The lowest ³S level of C⁴⁺, with all forces screened at κ = 1

Two electrons move in continuous space around a fixed nucleus of charge 6. In atomic units,
H = p₁²/2 + p₂²/2 − 6exp(−r₁)/r₁ − 6exp(−r₂)/r₂ + exp(−r₁₂)/r₁₂.
The ³S sector has L = 0, even parity and antisymmetry in the positions of 1 and 2. Its continuum starts at E∞, the screened 1s energy of C⁵⁺. Enclose its lowest level E₁, relative to the binding energy B₁ = E∞ − E₁, taking the bound on E₂ from a homotopy.

Bounds and the final range are rounded outwards (lower ends down, upper ends up). Gaps and shortfalls come from the printed numbers, unless stated otherwise.

The start. Dropping exp(−r₁₂)/r₁₂ leaves H(0), two electrons in −6exp(−r)/r. Counting nodes in interval arithmetic gives −12.6813265654 ≤ E∞ ≤ −12.6813265652. Every other orbital lies above −0.78, and twice that exceeds E∞, so below E∞ one electron stays in 1s. Screening raises a level by between 0 and 6:
orbital | Coulomb | screened ≥ | Coulomb + 6
2s | −4.5000 | −0.7706 | 1.5000
There is no 3s level below −0.02.
Adding E∞, the lowest ³S levels of H(0) are at least −13.4520 (1s2s) and −12.7014 (all the rest).

The homotopy. H(t) = H(0) + t exp(−r₁₂)/r₁₂ increases with t, so E₂ ≥ −12.7014, which is H(0)'s bound, holds at t = 1 too, with no intermediate step.

Temple and Lehmann. Take the bound on E₂ as ρ = −12.7014. No level lies between E₁ and ρ, so (H − E₁)(H + 12.7014) ≥ 0. Any ψ with ⟨H⟩ < −12.7014 and variance σ² then gives E₁ ≥ ⟨H⟩ − σ²/(−12.7014 − ⟨H⟩). Temple's bound uses the lowest Rayleigh–Ritz function, and Lehmann's the function that maximizes the right-hand side, among
ψ = P(Ω) exp(−6r₁ − 1.9r₂) + P(Ω − 2) exp(−9r₁ − 9r₂) − (1 ↔ 2),
where each P(n) is any polynomial of degree n in r₁, r₂, r₁₂ (absent for n < 0). The table gives the Ritz upper bound, that function's variance, the two lower bounds, and the gap from Lehmann to Ritz.
Ω | terms | Ritz | σ² | Temple | Lehmann | gap/B₁ | seconds
0 | 1 | −12.36 | 31.1 | – | – | – | 0.01
1 | 4 | −13.12 | 0.267 | −13.76 | −13.40 | 0.62 | 0.01
2 | 10 | −13.12 | 0.3136 | −13.87 | −13.27 | 0.33 | 0.02
3 | 21 | −13.1343 | 0.00109 | −13.1369 | −13.1364 | 0.0046 | 0.06
4 | 38 | −13.13436 | 0.00191 | −13.1388 | −13.13487 | 0.0011 | 0.1
6 | 97 | −13.1343860 | 1.48e-5 | −13.134421 | −13.1343933 | 1.6e-5 | 1
8 | 199 | −13.134386156 | 1.60e-7 | −13.13438653 | −13.13438627 | 2.5e-7 | 6
Up to Ω = 0 the Ritz value exceeds −12.7014, so no lower bound is given. At Ω = 2, by the unrounded values, Lehmann gives up about 0.017 in ⟨H⟩ to cut σ² from 0.3136 to 0.0647. Interval arithmetic certifies −13.13438627 ≤ E₁ ≤ −13.134386156, and the upper bound gives the scale B₁ ≈ 0.4531.

A certificate of 8 terms:
ψ = (1 − 4.1r₂ − 0.0097r₁ − 0.066r₁₂ + 1.8r₂² − 0.49r₂³ − 0.38r₁²r₂ − 0.0064r₁r₂r₁₂) exp(−6r₁ − 1.9r₂) − (1 ↔ 2)
has ⟨H⟩ ≈ −13.1333 and σ² ≈ 0.0158. Subtracting 0.0158/0.4319 gives E₁ ≥ −13.170, which is 0.079 B₁ short of the upper bound. Refitting without each term in turn, with unrounded coefficients, multiplies the shortfall by 14, 21, 1.0, 2.0, 4.2, 3.0, 4.5, 1.0.

Uncertified moments of three trial functions for E₁, where a cusp is the mean logarithmic slope of ψ at contact:
function | Ritz, Ω = 2 | Lehmann, Ω = 2 | Ritz, Ω = 8
⟨r₁⟩ = ⟨r₂⟩ | 0.8421 | 0.7805 | 0.8635
⟨r₁₂⟩ | 1.460 | 1.341 | 1.503
⟨1/r₁₂⟩ | 0.8276 | 0.8832 | 0.8198
cusp in r₁ (Kato's value: −6) | −5.972 | −5.993 | −6.000

What follows. One unit of energy is about 27.211 eV, and the approximate values come from the lower ends. The last 2 columns show how far each lower bound falls short of the best upper one, divided by that level's scale.
k | Bₖ | ≈ Bₖ in eV | H(0) | Lehmann
1 | 0.453059590 to 0.453059705 | 12.3 | 0.70 | 2.5e-7
Any second ³S level is bound by at most 0.021.